Three biased qubits on a chain with antisymmetric exchange, and one mode with anisotropic coupling

With Pauli matrices X, Y, Z and an untruncated oscillator a, in units of a's quantum,
H = 0.5(X₁ + X₂ + X₃) + 1.5(Z₁ + Z₂ + Z₃) − 0.25(X₁Z₂ − Z₁X₂ + X₂Z₃ − Z₂X₃) + a†a + [(0.6(X₁ − X₂ + X₃) − 0.3i(Y₁ − Y₂ + Y₃))a† + h.c.].
Bound the ground energy E from below, by sums of squares and by constraints on the ground state's moments.

Bounds are rounded outwards (lower ones down, upper ones up). Gaps and percentages come from the printed numbers.

H is real. A Ritz state with up to 16 quanta gives E ≤ −5.27268001, which is S ≈ 0.489 below the uncoupled level at −4.7832. Dropping the square A†A with A = 0.6(X₁ − X₂ + X₃) − 0.3i(Y₁ − Y₂ + Y₃) + a leaves −1.35 + 0.5(X₁ + X₂ + X₃) + 1.14(Z₁ + Z₂ + Z₃) + 0.72(X₁X₂ − X₁X₃ + X₂X₃) − 0.25(X₁Z₂ − Z₁X₂ + X₂Z₃ − Z₂X₃) + 0.18(Y₁Y₂ − Y₁Y₃ + Y₂Y₃), so E ≥ −5.3566, a gap of 0.17 S.

Any other squares A†A may be dropped too, if what remains acts on the qubits alone. Letting A combine a, a† and qubit operators of the same symmetry gives −5.2769, closing 95% of that gap. Further terms in A, the best pair first, with the runners-up in brackets:
X₃a and X₃a†: −5.27360, 99% closed (in their place, the pair with X₂a would reach about −5.27364 and that with X₁X₂a −5.27450).
iY₃a and iY₃a†: −5.27295, 99.7% closed (in their place, the pair with Z₃a would reach about −5.27295 and that with iX₂Y₃a −5.27296).

Allowing every A that is linear in the oscillator is the same as minimizing ⟨H⟩ over moments of degree 2 with all ⟨A†A⟩ ≥ 0, and gives −5.27268006. An eigenstate also has ⟨[H, O]⟩ = 0.
A ground state has ⟨O†[H, O]⟩ ≥ 0 as well, since O cannot lower its energy. One case limits the fourth moment:
O = a²: ⟨1.2(X₁a†²a − X₂a†²a + X₃a†²a) − 0.6i(Y₁a†²a − Y₂a†²a + Y₃a†²a) + 2a†²a²⟩ ≤ 0.

In the table O runs over the products whose commutator fits the degree, and ⟨Oᵢ†[H, Oⱼ]⟩ is a positive matrix. A row keeps the bound from a subset of its constraints if that came out higher.
constraints | moments | lower bound | gap/S | time
degree 2: squares | 199 | −5.27268006 | 1.0e-7 | 40 ms
and [H, O] | 199 | −5.27268003* | 4.1e-8 | 60 ms
and O†[H, O] | 199 | −5.27268003* | 4.1e-8 | 0.3 s
degree 4: squares alone | 491 | −5.27268006 | 1.0e-7 | 0.3 s
and O†[H, O] for O = a² | 491 | −5.27268006 | 1.0e-7 | 0.4 s
and [H, O] | 491 | −5.27268002* | 2.0e-8 | 0.6 s
and O†[H, O] | 491 | −5.27268002* | 2.0e-8 | 10 s
*Proved, but the solver was too inaccurate to tell whether these constraints give more.
Squares of degree 4 alone gain nothing, as their quartic terms cannot cancel. The solver's residuals are bounded with the ground state's ‖aᵏψ‖ ≤ 2.7ᵏ, which follows from taking those powers for O. Maximizing ⟨H⟩ under the last row's constraints gives E ≤ −5.2665 with no trial state.

With ⟨H⟩ held below the Ritz bound, the sixth row encloses these moments of the equal mixture of ground states:
moment | first row's optimum (uncertified) | proved
⟨X₁⟩ | −0.804 | [−0.8037, −0.8036]
⟨Z₁⟩ | −0.592 | [−0.5922, −0.5921]
⟨X₂⟩ | 0.540 | [0.5395, 0.5396]
⟨Z₂⟩ | −0.826 | [−0.8261, −0.8260]
⟨X₃⟩ | −0.787 | [−0.7871, −0.7870]
⟨Z₃⟩ | −0.607 | [−0.6071, −0.6070]
⟨X₁Z₂⟩ | 0.680 | [0.6801, 0.6802]
⟨Z₁X₂⟩ | −0.350 | [−0.3504, −0.3503]
⟨X₂Z₃⟩ | −0.278 | [−0.2776, −0.2775]